Bounding an observable with 2-RDM conditions: 7 electrons in 6 orbitals of H₃C···H···CN with H1 1.78 Å from C2 and 1.10 Å from C6

The reacting complex H₃C···H···CN, with H1 1.78 Å from C2 and 1.10 Å from C6, in a straight line. Bond lengths in Å: C6–N 1.14. We keep 7 electrons in 6 atom-centred combinations of ROHF/cc-pVDZ orbitals of the doublet, and freeze the other 16. They are 1 = s(H1), 2 = sp(C6→H1), 3 = sp(N), 4 = p(C6), 5 = p(N), 6 = sp(C2).

H = Σ h_pq E_pq + ½ Σ (pq|rs)(E_pq E_rs − δ_qr E_ps), where E_pq = a_p†a_q + b_p†b_q, and a and b annihilate up and down electrons. Our bounds are for this finite model, defined by these rounded integrals, with h_pq = h_qp, (pq|rs) = (qp|rs) = (rs|pq) and all others zero. All energies are in millihartree.
h11 = −2222, h22 = −2814, h33 = −2936, h44 = −2590, h55 = −2803, h66 = −1577, h12 = −429, h13 = −8, h16 = −164, h23 = 28, h26 = 66, h36 = −3, h45 = −143
(11|11) = 867, (11|22) = 526, (11|33) = 200, (11|44) = 386, (11|55) = 225, (11|66) = 362, (22|22) = 837, (22|33) = 286, (22|44) = 626, (22|55) = 333, (22|66) = 233, (33|33) = 770, (33|44) = 325, (33|55) = 663, (33|66) = 129, (44|44) = 626, (44|55) = 385, (44|66) = 199, (55|55) = 752, (55|66) = 141, (66|66) = 623
(12|12) = 14, (14|14) = 4, (16|16) = 8, (23|23) = 2, (24|24) = 82, (25|25) = 3, (26|26) = 1, (34|34) = 4, (35|35) = 90, (45|45) = 8
(11|12) = 8, (11|13) = −8, (11|16) = −5, (11|23) = 11, (11|26) = −7, (11|36) = 1, (11|45) = −12, (22|12) = −4, (22|13) = −8, (22|16) = −12, (22|23) = 21, (22|26) = 3, (22|36) = 2, (22|45) = −22, (33|12) = −4, (33|13) = 2, (33|16) = −3, (33|23) = −4, (33|26) = −1, (33|36) = 1, (33|45) = −21, (44|12) = −12, (44|13) = −7, (44|16) = −6, (44|23) = 11, (44|26) = 2, (44|36) = 2, (44|45) = −6, (55|12) = −5, (55|13) = −2, (55|16) = −3, (55|23) = −2, (55|26) = −2, (55|36) = 2, (55|45) = −11, (66|12) = −9, (66|13) = −3, (66|16) = −7, (66|23) = 3, (66|26) = 12, (66|36) = 1, (66|45) = −3
(12|13) = 1, (12|16) = −3, (12|23) = −1, (12|26) = −2, (13|23) = −1, (14|15) = −1, (14|24) = 2, (14|25) = −1, (14|35) = 1, (15|35) = −1, (16|23) = −1, (16|26) = −2, (24|25) = −13, (24|34) = −7, (24|35) = 6, (25|34) = 2, (25|35) = −8, (34|35) = −12, (35|56) = 2

We want two-sided bounds on A = E61, the bond order between s(H1) and sp(C2), in the lowest doublet. Which conditions matter for it? The variational 2-RDM (two-electron reduced density matrix) lower bound, or bootstrap, is a semidefinite program. Its unknowns are the one- and two-body moments (expectation values), and it minimizes ⟨H⟩ under conditions that the true state meets. The moments that it finds, the minimizer, need not be those of any state. They can be taken real, and averaged over spin rotations and the changes of orbitals' signs that leave H unchanged. For an open shell, averaging over rotations makes the program smaller but the bound weaker. We start with the sum rules ⟨N⟩ = 7, ⟨E_pq N⟩ = 7⟨E_pq⟩ and ⟨S²⟩ = ¾, and with ⟨O†O⟩ ≥ 0 for every O that removes two electrons (the P condition), adds two (Q) or moves one (G). To bound A, we minimize ⟨A⟩ or ⟨−A⟩ instead, with the ceiling ⟨H⟩ ≤ −11773.35, which is just above the energy of the trial state. At each step we try further conditions, going on to larger ones, up to a limit, if none gains much. We shortlist them by their results, and from that list keep the cheapest that narrows the range at least nine tenths as much as the best. Tables also give the gain in the energy bound.

For orbital 1, say, α1 = a1†a1, β1 = b1†b1, α1′ = 1 − α1, n1 = E11, m1 = 2 − n1, q1 = n1 − 1, S1 is its spin, and s1 projects on single occupation. A configuration lists the number of electrons in each orbital. We compare with a trial state, here the lowest doublet eigenvector, at −11773.360. Its main configurations, with their weights rounded down, are 112111 34.4%, 022111 19.7%, 112021 9.5%, 112201 7.6%, 202111 7.2%, 022021 6.3%. Numbers are computed in floating point unless they are called proved. Proved bounds are rounded outwards. Unproved energies and gains can be off by 1 in their last digit, as we round them so that they add up. Working uses the printed numbers, an expectation value given without working uses the unrounded moments, and a 0 may be a small number rounded.

The trial state has ⟨A⟩ = 0.2549. Adding λA to H, made Hermitian, would change its energy by λ⟨A⟩ − ½χλ² to second order, with χ = 0.767 per hartree. So actual states with a small extra energy g can shift ⟨A⟩ by about √(2χg). P, Q and G bound the energy by −11777.935, which is g = 4.585 below the ceiling, and that suggests a range of ±0.0839. Diagonalizing H + λA for all λ shows that actual doublet states within that g shift it by −0.0826 and +0.0850 at most.

Step 1. The range is 0.1825 to 0.3530, a width of 0.1705. We always look at the end that is further from the trial state's value. Here that is the upper end, the minimizer of ⟨−A⟩. We show a few of the moments, rounded, in units of 10⁻⁴. We mostly pick ones that differ a lot from the trial state's, or that A or a test below depends on.
moment | meaning | trial state | minimizer
q1q6 | excess electrons in s(H1) times excess electrons in sp(C2) | −318 | −560
S1·S6 | spin correlation of s(H1) and sp(C2) | −377 | −969
S2·S4 | spin correlation of sp(C6→H1) and p(C6) | 178 | 272
S2·S6 | spin correlation of sp(C6→H1) and sp(C2) | 334 | 646
S4·S6 | spin correlation of p(C6) and sp(C2) | 70 | 174
E61 | an electron from s(H1) to sp(C2) | 2549 | 3530
E62n6 | an electron from sp(C6→H1) to sp(C2), times electrons in sp(C2) | 745 | 977
Against the trial state, the minimizer changes the terms of H that move no electrons by +5.10. Among the others, it saves most on moving an electron from s(H1) to sp(C2) (−38.58).

In the first two steps we search separately for broken equations ⟨[H, E_pq]⟩ = 0, and may reserve a numbered test for one of them, even if other kinds of test promise more. To find the other numbered tests, we scan thousands of simple inequalities at the minimizer, and pick a few that it breaks, favouring short ones with a large estimated gain. For contrast, we sometimes add one that it meets.

(1) An eigenstate's energy doesn't change to first order when sp(C2) is rotated into sp(C6→H1), so ⟨[H, E26]⟩ = 0. We write out the commutator's largest terms, with the moments as plain numbers, and add the others last.
⟨[H, E26]⟩ = ⟨187 E21 − 445 E61 − 388 E62n6 + 164 E62q1 − 602 E62m2 − 66 q2 + 460 E62 + …⟩ = 187(0.8902) − 445(0.353) − 388(0.0977) + 164(−0.1316) − 602(−0.0279) − 66(0.217) + 460(−0.0254) + 12.23 ≈ −47.09, which is impossible.

(2) X = α1 + α2 + α6 − 1 takes integer values, so X(X − 1) ≥ 0.
⟨½X(X − 1)⟩ = ⟨1 − α1 − α2 − α6 + α1α2 + α1α6 + α2α6⟩ = 10000 − 4198 − 6085 − 4806 + 466 + 1539 + 3052 = −32, which is impossible. The trial state gives 24.

(3) Let T = S4 + S5, the spin of p(C6) and p(N), and R = S − T. They must couple to spin ½, so T·S = ½(S² + T² − R²) is 0 if T² = 0, and otherwise has these ranges: T² = ¾, −¼ to ¾; T² = 2, −½ to 1. So T² − T·S ≥ 0.
⟨T·R⟩ = ⟨S1·S4 + S2·S4 + S3·S4 + S4·S6 + S1·S5 + S2·S5 + S3·S5 + S5·S6⟩ = −154 + 272 + (−10) + 174 + 140 + (−255) + 8 + (−53) = 122
With T·S = T² + T·R, ⟨T² − T·S⟩ = ⟨−T·R⟩ = −122, which is impossible. The trial state gives 22.5.

Erdahl's T1 condition is ⟨O†O + OO†⟩ ≥ 0 for any sum O of products of three annihilators. The three-body terms cancel. T2 is like T1, but for products of a creator followed by two annihilators. Braces limit O to some orbitals. Three sets in braces give the orbitals for each of O's three factors. Doublet or quartet limits O to that spin. The Brillouin conditions are ⟨[H, E_pq]⟩ = 0, which holds in any eigenstate.
A condition's cost is its number of Lagrange multipliers: one for an equation or inequality, and r(r + 1)/2 for each spin block with r rows, which makes 2034 for P, Q and G.
To search for good orbitals for a type of condition, we estimate the gains of many choices for the end that we look at, solve with up to three of the most promising, and list the best for that end. Other candidates may just take the orbitals of a numbered test. In all we solve with 15 conditions, and list 9.
condition | cost | energy gain | least ⟨A⟩ | greatest ⟨A⟩ | width
(3) alone | 1 | 0.319 | 0.1838 | 0.3483 | 0.1645
(1) alone | 1 | 0.000 | 0.2235 | 0.3045 | 0.0810
(2) alone | 1 | 0.114 | 0.1827 | 0.3504 | 0.1677
(3) for every choice of orbitals | 15 | 0.319 | 0.1838 | 0.3483 | 0.1645
Brillouin conditions | 15 | 0.000 | 0.2259 | 0.2992 | 0.0733
(2) for every choice of orbitals | 20 | 0.150 | 0.1830 | 0.3501 | 0.1671
T2 on {4,5} | 39 | 0.028 | 0.1826 | 0.3527 | 0.1701
quartet T2 on {1,2,6} | 45 | 0.168 | 0.1829 | 0.3491 | 0.1662
T1 on {1,3}{1,6}{2,6} | 88 | 0.857 | 0.1866 | 0.3391 | 0.1525
The Brillouin conditions close 0% of the energy gap, but 57% of the range. We keep (1) alone.

Step 2. We look at the upper end, the minimizer of ⟨−A⟩.
moment | meaning | trial state | minimizer
S1·S6 | spin correlation of s(H1) and sp(C2) | −377 | −972
S2·S6 | spin correlation of sp(C6→H1) and sp(C2) | 334 | 591
E61 | an electron from s(H1) to sp(C2) | 2549 | 3045
E63 | an electron from sp(N) to sp(C2) | 69 | 521
E63n6 | an electron from sp(N) to sp(C2), times electrons in sp(C2) | 193 | 576

(4) An eigenstate's energy doesn't change to first order when sp(C2) is rotated into sp(N), so ⟨[H, E36]⟩ = 0.
⟨[H, E36]⟩ = ⟨−494 E63n6 + 195 E13 − 34 E61 − 179 E63 + 522 E63q5 − 70 E23 − 162 E63q1 + …⟩ = −494(0.0576) + 195(0.0974) − 34(0.3045) − 179(0.0521) + 522(0.0134) − 70(−0.0966) − 162(−0.0301) + (−11.4) ≈ −21.91, which is impossible.

(5) X = α1 + α2 + α6 − α3′ − 1 takes integer values, so X(X − 1) ≥ 0.
⟨½X(X − 1)⟩ = ⟨1 − α1 − α2 + 2 α3′ − α6 + α1α2 − α1α3′ + α1α6 − α2α3′ + α2α6 − α3′α6⟩ = 10000 − 4286 − 5987 + 2(114) − 4859 + 390 − 70 + 1635 − 89 + 3052 − 64 = −50, which is impossible. The trial state gives 12.9.

We can ask that a few orbitals have a positive reduced density matrix, with only the electron numbers and spins that the other orbitals can complete. Its higher moments are new unknowns, shared with any other condition on those orbitals.
We solve with 13 conditions, and list 7.
condition | cost | energy gain | least ⟨A⟩ | greatest ⟨A⟩ | width
(4) alone | 1 | 0.000 | 0.2248 | 0.3018 | 0.0770
(5) alone | 1 | 0.147 | 0.2243 | 0.3016 | 0.0773
density matrix of {4,5} | 15 | 0.028 | 0.2236 | 0.3043 | 0.0807
Brillouin conditions | 15 | 0.000 | 0.2259 | 0.2992 | 0.0733
quartet T2 on {1,2,6} | 45 | 0.168 | 0.2243 | 0.3001 | 0.0758
density matrices of {1,2,6} and {4,5,6} | 208 | 0.941 | 0.2267 | 0.2953 | 0.0686
T1 on {1,2,3,6} | 220 | 1.138 | 0.2270 | 0.2917 | 0.0647
The Brillouin conditions close 0% of the energy gap, and 10% of the range. We keep T1 on {1,2,3,6}.

Step 3. We look at the upper end, the minimizer of ⟨−A⟩.
moment | meaning | trial state | minimizer
S1·S6 | spin correlation of s(H1) and sp(C2) | −377 | −773
S2·S4 | spin correlation of sp(C6→H1) and p(C6) | 178 | 291
S2·S6 | spin correlation of sp(C6→H1) and sp(C2) | 334 | 616
E61 | an electron from s(H1) to sp(C2) | 2549 | 2917
E62q4 | an electron from sp(C6→H1) to sp(C2), times excess electrons in p(C6) | 78 | 227

(6) This tests the amplitude for moving two electrons from sp(C6→H1) and p(C6) to s(H1) and p(N) with the T2 operators u = b4†a4a5, v = b2†a2a5 and w = b1†a2a4, writing (u,v) for ⟨u†v + vu†⟩.
(u,u) = ⟨α4β4′α5 + α4′β4α5′⟩ = ⟨β4 − α4β4 + α4α5 − β4α5⟩ = 4754 − 1449 + 32 − 3330 = 7
(v,v) = ⟨α2β2′α5 + α2′β2α5′⟩ = ⟨β2 − α2β2 + α2α5 − β2α5⟩ = 5978 − 3145 + 3110 − 3312 = 2631
(w,w) = ⟨β1′α2α4 + β1α2′α4′⟩ = ⟨β1 − β1α2 − β1α4 + α2α4⟩ = 4270 − 2917 − 2112 + 2868 = 2109
(u,v) = ⟨−a2†b4†b2a4⟩ = 194
(u,w) = ⟨a5†b1†b4a2⟩ = −74
(v,w) = ⟨−a5†b1†b2a4⟩ = −2043
For O = 18u − 3v − 2w, (O,O) = 324(7) + 9(2631) + 4(2109) − 108(194) − 72(−74) + 12(−2043) = −5757, which is impossible. The trial state gives 1991.

(7) This tests the amplitude for moving an electron from sp(C6→H1) to sp(C2) with the T1 operators u = b2a4a5, v = a4a5b6 and w = a2b4a5.
(u,u) = ⟨β2α4α5 + β2′α4′α5′⟩ = ⟨1 − β2 − α4 − α5 + β2α4 + β2α5 + α4α5⟩ = 10000 − 5978 − 4754 − 5271 + 2674 + 3312 + 32 = 15
(v,v) = ⟨α4α5β6 + α4′α5′β6′⟩ = ⟨1 − α4 − α5 − β6 + α4α5 + α4β6 + α5β6⟩ = 10000 − 4754 − 5271 − 4824 + 32 + 2271 + 2557 = 11
(w,w) = ⟨α2β4α5 + α2′β4′α5′⟩ = ⟨1 − α2 − β4 − α5 + α2β4 + α2α5 + β4α5⟩ = 10000 − 5978 − 4754 − 5271 + 2674 + 3110 + 3330 = 3111
(u,v) = ⟨−b6†b2 + b6†b2α4 + b6†b2α5⟩ = −(−218) + 16 + (−223) = 11
(u,w) = ⟨−a2†b4†b2a4⟩ = 194
(v,w) = ⟨−a4†b6†b4a2⟩ = −136
For O = 9u − 9v − w, (O,O) = 81(15) + 81(11) + 3111 − 162(11) − 18(194) + 18(−136) = −2505, which is impossible. The trial state gives 3342.

T2′ extends T2 by letting each of its two squares add its own single annihilators, on any of the same orbitals, to O.
We solve with 33 conditions, and list 10. From a long list like this one we also drop some at random, but never the best of all for that end.
condition | cost | energy gain | least ⟨A⟩ | greatest ⟨A⟩ | width
(7) alone | 1 | 0.002 | 0.2270 | 0.2915 | 0.0645
(6) alone | 1 | 0.140 | 0.2275 | 0.2909 | 0.0634
Brillouin conditions | 15 | 0.000 | 0.2294 | 0.2866 | 0.0572
density matrix of {2,4,5} | 104 | 0.336 | 0.2286 | 0.2907 | 0.0621
T2 on {1,2,4}†{2,4}{4,5} | 276 | 0.181 | 0.2278 | 0.2906 | 0.0628
quartet T2 on {2,4,5,6}†{1,4,5}{2,4,5} | 300 | 0.293 | 0.2282 | 0.2896 | 0.0614
density matrix of {1,2,4,5} | 846 | 1.232 | 0.2325 | 0.2844 | 0.0519
all of T1 | 2695 | 2.281 | 0.2414 | 0.2762 | 0.0348
quartet T2 on {2,3,4,5,6}†{1,3,4,5,6}{2,3,4,5,6} | 2850 | 1.405 | 0.2362 | 0.2849 | 0.0487
T2′ on {1,2,3,4,5,6}†{1,2,4}{1,2,4,5} | 5919 | 2.072 | 0.2395 | 0.2808 | 0.0413
We keep all of T1.

Step 4. We look at the upper end, the minimizer of ⟨−A⟩.
moment | meaning | trial state | minimizer
q1 | excess electrons in s(H1) | −1766 | −1587
S1·S6 | spin correlation of s(H1) and sp(C2) | −377 | −606
S2·S6 | spin correlation of sp(C6→H1) and sp(C2) | 334 | 504
E23 | an electron from sp(N) to sp(C6→H1) | −829 | −884
E61 | an electron from s(H1) to sp(C2) | 2549 | 2762

We solve with 24 conditions, and list 10.
condition | cost | energy gain | least ⟨A⟩ | greatest ⟨A⟩ | width
Brillouin conditions | 15 | 0.000 | 0.2431 | 0.2736 | 0.0305
T1 on {1,2,3,4} | 220 | 0.000 | 0.2414 | 0.2762 | 0.0348
density matrices of {1,2,3}, {1,3,6}, {2,3,6} and {2,4,5} | 416 | 0.067 | 0.2418 | 0.2758 | 0.0340
T2 on {2,3,6} | 423 | 0.009 | 0.2415 | 0.2761 | 0.0346
density matrix of {2,4,5,6} | 846 | 0.221 | 0.2421 | 0.2734 | 0.0313
T1 on {1,2,3,4,5} | 875 | 0.000 | 0.2414 | 0.2762 | 0.0348
T2 on {1,2,4}†{4,5}{1,2,5,6} | 1266 | 0.057 | 0.2415 | 0.2755 | 0.0340
T2 on {4,5}†{3,4,5}{1,2,5,6} | 1334 | 0.071 | 0.2416 | 0.2755 | 0.0339
density matrices of {1,2,4,5} and {2,4,5,6} | 1692 | 0.302 | 0.2425 | 0.2725 | 0.0300
T2 on {1,2,4,5,6}†{1,2,4,6}{1,2,4,5,6} | 8535 | 0.230 | 0.2423 | 0.2738 | 0.0315
We keep the density matrices of {1,2,4,5} and {2,4,5,6}.

Step 5. We look at the upper end, the minimizer of ⟨−A⟩.
moment | meaning | trial state | minimizer
q1 | excess electrons in s(H1) | −1766 | −1612
S1·S6 | spin correlation of s(H1) and sp(C2) | −377 | −562
S2·S6 | spin correlation of sp(C6→H1) and sp(C2) | 334 | 473
E23 | an electron from sp(N) to sp(C6→H1) | −829 | −885
E61 | an electron from s(H1) to sp(C2) | 2549 | 2725

(8) The spin of sp(C2) can couple to sp(N) only while that holds one electron, and S3·S6 is −¾ in a singlet and ¼ in a triplet. So S3·S6 ≤ ¼ s3.
⟨¼ s3 − S3·S6⟩ = ¼(125) − 23 = 8.25, so it holds. The trial state gives 16.9.

We solve with 21 conditions, and list 10.
condition | cost | energy gain | least ⟨A⟩ | greatest ⟨A⟩ | width
Brillouin conditions | 15 | 0.002 | 0.2441 | 0.2701 | 0.0260
quartet T2 on {1,2,3} | 45 | 0.000 | 0.2425 | 0.2725 | 0.0300
density matrix of {2,3,6} | 104 | 0.024 | 0.2426 | 0.2722 | 0.0296
density matrices of {1,2,3}, {1,2,6}, {1,3,6} and {2,3,6} | 416 | 0.062 | 0.2429 | 0.2715 | 0.0286
T2′ on {2,3,6} | 606 | 0.013 | 0.2426 | 0.2724 | 0.0298
quartet T2 on {1,2,4,5,6} | 1275 | 0.100 | 0.2429 | 0.2713 | 0.0284
T2′ on {1,2,3}†{1,2,3}{1,2,6} | 1446 | 0.019 | 0.2426 | 0.2723 | 0.0297
quartet T2 | 4095 | 0.276 | 0.2440 | 0.2692 | 0.0252
T2′ on {1,2,3,4,5,6}†{1,5,6}{1,2,3,5} | 10263 | 0.507 | 0.2461 | 0.2660 | 0.0199
T2′ on {1,2,4,5,6} | 10455 | 0.332 | 0.2443 | 0.2683 | 0.0240
We keep T2′ on {1,2,3,4,5,6}†{1,5,6}{1,2,3,5}.

For comparison, we add whole conditions to P, Q and G in place of ours.
condition | cost | energy gap | width | width with the Brillouin conditions too
all of T1 | 2695 | 1.156 | 0.0841 | 0.0304
all of T2′ | 30201 | 0.061 | 0.0209 | 0.0078

For the member of the multiplet with Sz = S, which S₊ annihilates, instead of the average over rotations, P, Q and G alone would cost 5772 and leave an energy gap of 2.539.

For the conditions that we kept, the Lagrange multipliers write A and −A as constants plus terms with nonnegative expectation values (sum-of-squares certificates, too long to print). Rounding them and the trial state, checking in exact arithmetic and rounding the result outwards proves 0.2460 ≤ ⟨A⟩ ≤ 0.2660.